Density-matrix conditions for a 10-site piece of the triangular lattice in the Hubbard model

The sites, with one orbital each, lie on a triangular grid:

 1   2   3
   4   5   6   7
         8   9  10

The 17 nearest-neighbour bonds are 1–2–3, 4–5–6–7, 8–9–10, 1–4, 2–4, 2–5, 3–5, 3–6, 5–8, 6–8, 6–9, 7–9 and 7–10. The Hamiltonian is H = −t Σ hᵢⱼ + U Σ nᵢ↑nᵢ↓, where hᵢⱼ = Σσ (c†ᵢσ cⱼσ + h.c.) hops along a bond. Here t = 1 and U = 12, so energies are in units of t.

We bound E₀, the lowest energy of this finite lattice model with 11 electrons and any spin, by minimizing ⟨H⟩ under conditions that every two-electron density matrix obeys. The dual solutions are verified in interval arithmetic.

Bounds are rounded outwards (lower ones down, upper ones up). Gaps, gains and their percentages come from the printed numbers.

The one-electron levels are −3.712, −2.553, −1.166, −0.320, 0.435, 0.644, 1.292, 1.346, 1.942 and 2.092, so 11 free electrons leave an open shell, with one in the orbital at 0.644. The best determinant found, with Sᶻ = 3/2, gives E₀ ≤ 7.656 and a Lanczos vector of spin 1/2 over 52,920 determinants gives E₀ ≤ 6.735, a correlation energy of 0.921.

Averaged over spin rotations and the symmetry (1↔10, 2↔9, 3↔8, 4↔7, 5↔6), the one- and two-electron density matrices have 1355 distinct entries, which fix ⟨H⟩ and are tied by ⟨Σnᵢ⟩ = 11 and ⟨c†c(Σnᵢ − 11)⟩ = 0. Condition D asks for ⟨A†A⟩ ≥ 0 for every combination A of products cc, which gives blocks of 55 singlet and 45 triplet pairs. Alone, it lets all 55 electron pairs take the ground state of two electrons with the one-body terms divided by 10. That energy is at least −0.6583 for a singlet and −0.6266 for a triplet, so E₀ ≥ 55×(−0.6583) = −36.2065. This puts 9.28 electrons in one orbital.

Q does the same for c†c†, and G for c†c less a constant, with 100 charge and 100 spin operators. T1 and T2 ask for ⟨A†A + AA†⟩ ≥ 0 with A made of ccc or of c†cc, in which three-electron terms cancel. Here their terms lie on at most two sites or on one of the 30 connected triples. Symmetry splits the blocks further.

conditions | largest block | seconds | E₀ ≥ | gap/correlation energy
DQ | 30 | 1.6 | 2.073 | 506%
DG | 50 | 3.1 | 2.588 | 450%
DQG | 50 | 3.3 | 4.756 | 215%
DQG + T1 | 75 | 5.0 | 5.412 | 144%
DQG + T2 terms within a bond | 56 | 4.3 | 5.169 | 170%
DQG + T2 terms on any two sites | 140 | 6.1 | 5.575 | 126%
DQG + T1 + T2 | 230 | 18 | 5.941 | 86%

The optima found violate the missing conditions by these lowest eigenvalues, for A with a unit vector of coefficients over distinct products of spin orbitals.

optimum | Q (singlet, triplet) | G (charge, spin) | T1 (spin ½, 3/2) | T2 (spin ½, 3/2)
D | −4.2, −4.2 | −14, −42 | −3.9, −3.6 | −29, −29
DQ | imposed | −0.69, −0.94 | −0.18, −0.099 | −0.85, −0.87
DG | −0.16, −0.044 | imposed | −0.16, −0.041 | −0.22, −0.13
DQG | imposed | imposed | −0.10, −0.017 | −0.14, −0.077
DQG + T1 | imposed | imposed | imposed | −0.056, −0.063

A most violated T2 operator at the DQG optimum has 1%, 80% and 19% of its weight on one, two and three sites. Of the 1.185 that T1 and T2 gain together, T1 alone brings 55% and T2 within bonds 35%. Taking one block out of DQG lowers its unrounded bound by 2.086 for Q's singlets, 0.394 for G's spin block, 0.209 for D's singlets, 0.084 for G's charge block and 0.036 for Q's triplets, and by under 0.001 for D's triplets. Some of the uncertified optimal moments compare with the symmetry-averaged trial state's as follows.

moment | DQ | DQG | all five | trial state
⟨n₁⟩ | 1.089 | 1.076 | 1.063 | 1.035
⟨n₂⟩ | 1.094 | 1.106 | 1.098 | 1.087
⟨n₃⟩ | 1.109 | 1.100 | 1.114 | 1.112
⟨n₄⟩ | 1.096 | 1.093 | 1.088 | 1.086
⟨n₅⟩ | 1.112 | 1.125 | 1.137 | 1.181
⟨n₁↑n₁↓⟩ | 0.093 | 0.084 | 0.075 | 0.050
⟨n₂↑n₂↓⟩ | 0.102 | 0.117 | 0.117 | 0.106
⟨n₃↑n₃↓⟩ | 0.114 | 0.108 | 0.126 | 0.121
⟨n₄↑n₄↓⟩ | 0.101 | 0.101 | 0.102 | 0.098
⟨n₅↑n₅↓⟩ | 0.119 | 0.138 | 0.161 | 0.203
⟨h₁₂⟩ | 0.759 | 0.551 | 0.509 | 0.491
⟨h₁₄⟩ | 0.749 | 0.537 | 0.460 | 0.397
⟨h₂₃⟩ | 0.912 | 0.582 | 0.526 | 0.476
⟨h₂₄⟩ | 0.402 | 0.389 | 0.328 | 0.190
⟨h₂₅⟩ | 0.347 | 0.411 | 0.449 | 0.407
⟨S₁·S₂⟩ | −0.576 | −0.243 | −0.281 | −0.396
⟨S₁·S₄⟩ | −0.579 | −0.237 | −0.242 | −0.265
⟨S₂·S₃⟩ | −0.787 | −0.232 | −0.207 | −0.324
⟨S₂·S₄⟩ | −0.101 | −0.006 | 0.008 | 0.146
natural occupation 5 | 1.435 | 1.196 | 1.131 | 1.216
natural occupation 6 | 1.312 | 1.099 | 1.098 | 1.024
natural occupation 7 | 0.317 | 0.681 | 0.723 | 0.748

As U varies, the first three rungs give these lower bounds.

U | best determinant | trial spin | E₀ ≤ | DQ | DG | DQG | last gap/correlation energy
−4 | −27.542 | 1/2 | −28.608 | −149.544 | −30.183 | −29.940 | 125%
1 | −10.935 | 1/2 | −11.071 | −11.554 | −11.210 | −11.162 | 67%
2 | −7.928 | 1/2 | −8.465 | −9.787 | −8.986 | −8.824 | 67%
4 | −3.082 | 1/2 | −4.231 | −6.968 | −5.609 | −5.191 | 84%
8 | 3.008 | 1/2 | 1.847 | −2.251 | −0.928 | 0.198 | 142%
16 | 11.935 | 1/2 | 11.206 | 6.257 | 5.595 | 9.049 | 296%